Lehmann's bounds on three ¹A₁ levels of Li₂H⁵⁺ (equilateral triangle, R = 0.6 bohr)

Two electrons move in the continuum around fixed nuclei: Li(1), Li(2) and H form an equilateral triangle of side R, where R = 0.6. In atomic units Ĥ = h₁ + h₂ + 1/r₁₂, with h = −∇²/2 − 3/r_Li(1) − 3/r_Li(2) − 1/r_H. Energies omit the nuclear repulsion, 2·3/0.6 + 9/0.6 = 25. The point group is C2v, with Li(1) at (0, 0.30, −0.07), Li(2) at (0, −0.30, −0.07) and H at (0, 0, 0.45). In the sector ¹A₁ (totally symmetric), the levels are E₀ ≤ E₁ ≤ …, with each multiplet counted once. Enclose the lowest few together.

Energy bounds are rounded outwards (lower ones and ρ down, upper ones up), and certified gaps are rounded up. Heights above E₀ and their percentages come from the printed bounds.

The states of h below −1.94 are counted by the eigenvalues above 1 of its Birman–Schwinger kernel. Expanding that in 1518 Sturmians, with a bound on the rest, shows that eigenvalue number 15 is at most 0.918, so there are only 14: 7×a₁ + 3×b₂ + 3×b₁ + a₂. Gaussian orbitals |i⟩ approximate those, and 4×a₁ + 2×b₂ + a₂ + 2×b₁ more allow for correlation. Bounds on their residuals prove h ≥ Σ eᵢ|i⟩⟨i| − 1.94(1 − P), where P projects on all 23. These are the main ones used below, with their radius about the centre of charge, their mean inverse distance from each kind of centre (which shows where they sit) and their e:

orbital | √⟨r²⟩ | ⟨1/r_Li(1)⟩ | ⟨1/r_H⟩ | e
1a₁ | 0.479 | 2.72 | 1.87 | −12.195
1b₂ | 0.694 | 2.29 | 1.40 | −7.238
2a₁ | 0.886 | 1.36 | 1.84 | −5.547
3a₁ | 1.3 | 1.04 | 0.89 | −4.203
4a₁ | 1.5 | 0.87 | 0.85 | −2.871
5a₁ | 1.7 | 0.73 | 0.75 | −2.632
6a₁ | 2.1 | 0.66 | 0.76 | −2.525

Without repulsion a configuration has its bare energy, the sum of its e. A state with an electron outside P is only known to lie above −12.195 − 1.94 = −14.135, a ceiling on every bound from these orbitals. Bazley's projection restores part of the repulsion: by Cauchy–Schwarz, 1/r₁₂ is at least the operator that is (Q r₁₂ Q)⁻¹ on a set Q of configurations and 0 elsewhere, so that replacement lowers every level.

Alone in Q, a configuration is lifted by 1/⟨r₁₂⟩, which is less than its true ⟨1/r₁₂⟩, while the others stay at their bare energies. The lowest few are:

sector | configuration | bare | ⟨r₁₂⟩ | bare + 1/⟨r₁₂⟩ | ⟨1/r₁₂⟩
¹A₁ | (1a₁)² | −12.195 − 12.195 = −24.390 | 0.6145 | −22.76 | 2.13
¹A₁ | 1a₁ 2a₁ | −12.195 − 5.547 = −17.742 | 0.8640 | −16.58 | 1.52
¹A₁ | 1a₁ 3a₁ | −12.195 − 4.203 = −16.398 | 1.305 | −15.63 | 1.06
¹A₁ | 1a₁ 4a₁ | −12.195 − 2.871 = −15.066 | 1.462 | −14.38 | 0.860
¹A₁ | 1a₁ 5a₁ | −12.195 − 2.632 = −14.827 | 1.622 | −14.21 | 0.740
¹A₁ | 1a₁ 6a₁ | −12.195 − 2.525 = −14.720 | 1.991 | −14.22 | 0.685
¹A₁ | (1b₂)² | −7.238 − 7.238 = −14.476 | 0.8787 | −13.34 | 1.60

That projection supplies a ρ ≤ Eₙ. Take the lowest n Ritz functions ψ of K correlated Gaussians, with upper bounds λ and residuals r = (Ĥ − λ)ψ. If their matrix of (Ĥ − x)(Ĥ − ρ) has k negative eigenvalues, then at least k levels lie between x and ρ, so Eₙ₋ₖ > x. That is Lehmann's bound. Even with half its kinetic energy, h is certified to stay above −17.1. So with T the electrons' kinetic energy and any s > 0, Ĥ + c ≥ (T + s)/2 for c = 34.2 + s/2. Dividing the product by Ĥ + c gives a weighted bound, in which (ρ + c)μ takes the place of ‖r‖² when x is near λ, for a certified μ ≥ 2⟨r|(T + s)⁻¹|r⟩. For comparison, "one by one" estimates the gap from applying that to single functions from the top down, each taking as its ρ the better of the result for the level above and Bazley's bound on it.

¹A₁ has 11·12/2 (a₁⊗a₁) + 5·6/2 (b₂⊗b₂) + 5·6/2 (b₁⊗b₁) + 2·3/2 (a₂⊗a₂) = 99 configurations. With Q made from the lowest orbitals:

orbitals | size of Q | E₀ ≥ | E₁ ≥ | E₂ ≥ | E₃ ≥
1 | 1 | −22.763 | −17.742 | −16.398 | −15.066
2 | 2 | −22.719 | −17.742 | −16.398 | −15.066
3 | 4 | −22.706 | −16.581 | −16.398 | −15.066
4 | 5 | −22.698 | −16.581 | −16.398 | −15.066
6 | 10 | −22.651 | −16.579 | −15.584 | −15.066
9 | 18 | −22.650 | −16.568 | −15.582 | −14.827
14 | 41 | −22.633 | −16.524 | −15.551 | −14.376
18 | 60 | −22.603 | −16.497 | −15.541 | −14.339
23 | 99 | −22.483 | −16.397 | −15.456 | −14.326

Take n = 3, ρ = −14.326, s = 10 and c = 39.2. In brackets is each Ritz value's gap to its weighted lower bound, with both rounded outwards:

K | λ₀ | λ₁ | λ₂ | seconds
12 | −22.296 (0.402) | −16.195 (3.096) | −15.343 (2.764) | 0.4
24 | −22.340 (0.114) | −16.298 (0.766) | −15.396 (0.705) | 1
48 | −22.352 (0.025) | −16.323 (0.136) | −15.409 (0.145) | 2.4
96 | −22.3555 (0.0027) | −16.327 (0.019) | −15.411 (0.026) | 7.2
192 | −22.35580 (0.00040) | −16.3283 (0.0028) | −15.4123 (0.0036) | 26
384 | −22.355846 (0.000049) | −16.32846 (0.00041) | −15.41242 (0.00050) | 100

At K = 384, the certified gaps compare with the estimates from the matrix's diagonal alone:

level | ‖r‖²/(ρ − λ) | unweighted gap | μ(ρ + c)/(ρ − λ) | weighted gap | one by one
E₀ | 0.882/8.029846 ≈ 0.11 | 0.12 | 1.55×10⁻⁵·24.874/8.029846 ≈ 4.8×10⁻⁵ | 0.000049 | 5.9×10⁻⁵
E₁ | 0.779/2.00246 ≈ 0.39 | 0.41 | 3.24×10⁻⁵·24.874/2.00246 ≈ 0.00040 | 0.00041 | 0.00084
E₂ | 0.822/1.08642 ≈ 0.76 | 0.74 | 2.16×10⁻⁵·24.874/1.08642 ≈ 0.00049 | 0.00050 | 0.00049

level | leading configurations (uncertified) | best enclosure | height above E₀
E₀ | (1a₁)² 99% | [−22.355895, −22.355846] | —
E₁ | 1a₁ 2a₁ 97% | [−16.32887, −16.32846] | [6.026976, 6.027435] (±0.0038%)
E₂ | 1a₁ 3a₁ 96% | [−15.41292, −15.41242] | [6.942926, 6.943475] (±0.0040%)